¹⁵⁴Hf in the g7/2–d5/2–d3/2–h11/2–s1/2 shell model with a Gaussian force

¹⁵⁴Hf is modelled as 22 protons outside an inert ¹³²Sn core, in the finite basis of the orbits 0g7/2, 1d5/2, 1d3/2, 0h11/2 and 2s1/2 at ε = 0, 1, 2.4, 2.8 and 3 MeV. They interact only through the force v exp(−r₁₂²/b²), for oscillator orbitals of length b, with v = −30 MeV in spin singlets and 6 MeV in triplets. Bound the ground-state energy E, the lowest of 3,705,316 levels.

Bounds are rounded outwards (lower ones down, upper ones up). Gaps come from the printed numbers, and each set of other percentages is rounded to sum to 100%, counting any unlisted rest.

Some diagonal elements of the interaction V, in MeV:
d3/2–d3/2, J = 0, 2: −0.85, −0.22
d3/2–h11/2, J = 4…7: 0.17, −0.05, −0.01, −0.53
d3/2–s1/2, J = 1, 2: 0.18, −0.53
h11/2–h11/2, J = 0, 2, 4, 6, 8, 10: −1.27, −0.63, −0.30, −0.16, −0.08, −0.04
h11/2–s1/2, J = 5, 6: −0.41, 0.13
s1/2–s1/2, J = 0: −1.53
Between J = 0 pairs in g7/2, d5/2, d3/2, h11/2, s1/2, V ≈ [−1.10, −0.51, −0.35, −1.45, −0.21; −0.51, −1.39, −1.33, −0.54, −0.60; −0.35, −1.33, −0.85, −0.51, −0.49; −1.45, −0.54, −0.51, −1.27, −0.26; −0.21, −0.60, −0.49, −0.26, −1.53].

Average over all determinants of (g7/2)⁸ (d5/2)⁶ (d3/2)⁴ (h11/2)⁴. Pair counts times means of the unrounded V are 28·(−0.2128) for g7/2–g7/2, 48·(−0.1613) for g7/2–d5/2, 32·(−0.1372) for g7/2–d3/2, 32·(−0.2416) for g7/2–h11/2, 15·(−0.3401) for d5/2–d5/2, 24·(−0.3625) for d5/2–d3/2, 24·(−0.1272) for d5/2–h11/2, 6·(−0.3252) for d3/2–d3/2, 16·(−0.1487) for d3/2–h11/2 and 6·(−0.1732) for h11/2–h11/2. With Σε = 26.8, this centroid gives E ≤ −21.24.

H is the sum over 231 pairs of V + (ε₁ + ε₂)/21, whose lowest eigenvalues are at least −3.636 (J = 0⁺), −2.301 (J = 2⁺), −1.631 (J = 0⁺), −1.505 (J = 4⁺), −1.171 (J = 9⁻), −1.047 (J = 2⁺), −0.828 (J = 0⁺) and −0.727 (J = 7⁻). So E ≥ 231·(−3.636) ≥ −839.92. By Yang's bound one pair state holds at most 22·12/(2·32) = 33/8 pairs, so filling the multiplets gives E ≥ (33/8)·(−3.636) + (165/8)·(−2.301) + (33/8)·(−1.631) + (297/8)·(−1.505) + (627/8)·(−1.171) + (165/8)·(−1.047) + (33/8)·(−0.828) + (495/8)·(−0.727) ≥ −286.83.

Minimizing ⟨H⟩ over two-body density matrices that obey necessary conditions gives a lower bound. Coupled to good angular momentum, the matrix has 160 entries. D, Q and G require ⟨O†O⟩ ≥ 0 for O = aa, a†a† and a†a, and T1 and T2 require ⟨O†O + OO†⟩ ≥ 0 for a†a†a† and a†a†a, in blocks labelled by the rank and parity of O. Where a row's optimum clearly violates a block not yet imposed, one is named.
conditions | blocks, largest size | E ≥ | gap | violated eigenvalue | time
D | 17, 9 | −839.72 | 17095% | G(1⁺): −21 | 90 ms
DQ | 34, 9 | −167.99 | 2983% | G(1⁺): −4.1 | 0.2 s
DG | 37, 14 | −27.49 | 31% | Q(0⁺): −0.40 | 0.3 s
DQG | 54, 14 | −26.71 | 15% | T2(5/2⁻): −0.11 | 0.5 s
+T1 | 81, 37 | −26.70 | 15% | T2(7/2⁻): −0.072 | 2 s
+T2 | 112, 118 | −26.27 | 5.7% | – | 32 s
From above, Hartree–Fock (0.3 s) gives −23.18 and seniority 0 (71 states, 0.1 s) gives −26.00. So −26.27 ≤ E ≤ −26.00 MeV, with the lower bound from the +T2 row, whose own certificate isn't printed. Gaps to that upper bound are shares of 4.76 MeV, the trial state's gain below the centroid, and include that state's own error.

In the trial state, the DQG certificate's squares make up its gap of 0.71 MeV (Q 65%, G 35%). Of its 20 G blocks, these matter most. Listed, from unrounded values, are the lowest eigenvalue at the DQ optimum, the MeV lost if the block is dropped, its squares' value in the trial state, and the main transitions in its leading square.
block | eigenvalue | loss | value | transitions
(1⁺) | −4.10 | 20 | 0.003 | 25% d5/2→d5/2, 20% d3/2→d5/2, 16% h11/2→h11/2
(2⁻) | −1.88 | 2.1 | 0.10 | 91% h11/2→g7/2, 9% g7/2→h11/2
(3⁺) | −3.66 | 1.1 | 0.003 | 26% h11/2→h11/2, 26% d5/2→d5/2, 26% s1/2→d5/2
(4⁻) | −2.72 | 0.67 | 0.04 | 38% h11/2→d3/2, 36% h11/2→g7/2, 17% h11/2→d5/2
(3⁻) | −2.53 | 0.36 | 0.04 | 57% h11/2→g7/2, 36% h11/2→d5/2, 4% d5/2→h11/2
(6⁻) | −2.88 | 0.18 | 0.01 | 36% h11/2→d5/2, 23% h11/2→s1/2, 18% h11/2→g7/2
(5⁺) | −3.14 | 0.13 | <0.001 | 55% h11/2→h11/2, 13% g7/2→g7/2, 12% d5/2→d5/2
(2⁺) | −3.87 | 0.12 | 0.01 | 25% d3/2→d5/2, 13% s1/2→d3/2, 12% s1/2→d5/2

The orbits' occupations (uncertified), and the number of pairs in the fullest J = 0 state, with I the total spin:
optimum | g7/2 | d5/2 | d3/2 | h11/2 | s1/2 | pairs | ⟨I²⟩
DQ | 6.28 | 3.65 | 2.17 | 8.93 | 0.98 | 45.31 | −1321.3
DQG | 7.60 | 5.71 | 3.45 | 3.70 | 1.54 | 2.33 | 0.03
+T1 | 7.60 | 5.71 | 3.47 | 3.69 | 1.53 | 2.33 | 0.02
+T2 | 7.63 | 5.71 | 3.43 | 3.82 | 1.42 | 2.58 | 1.4
Hartree–Fock | 8.00 | 6.00 | 4.00 | 2.00 | 2.00 | 1.00 | 11.0
seniority 0 | 7.58 | 5.66 | 3.32 | 4.13 | 1.31 | 2.86 | 0

With ⟨H⟩ ≤ −26 added, the last rung proves that the lowest state has, on average, 7.20 to 7.89 nucleons in g7/2, 5.26 to 5.96 in d5/2, 2.70 to 3.90 in d3/2, 2.74 to 5.11 in h11/2 and 0.60 to 1.95 in s1/2. So g7/2 holds at least 0.11 fewer than the 8 of simple filling.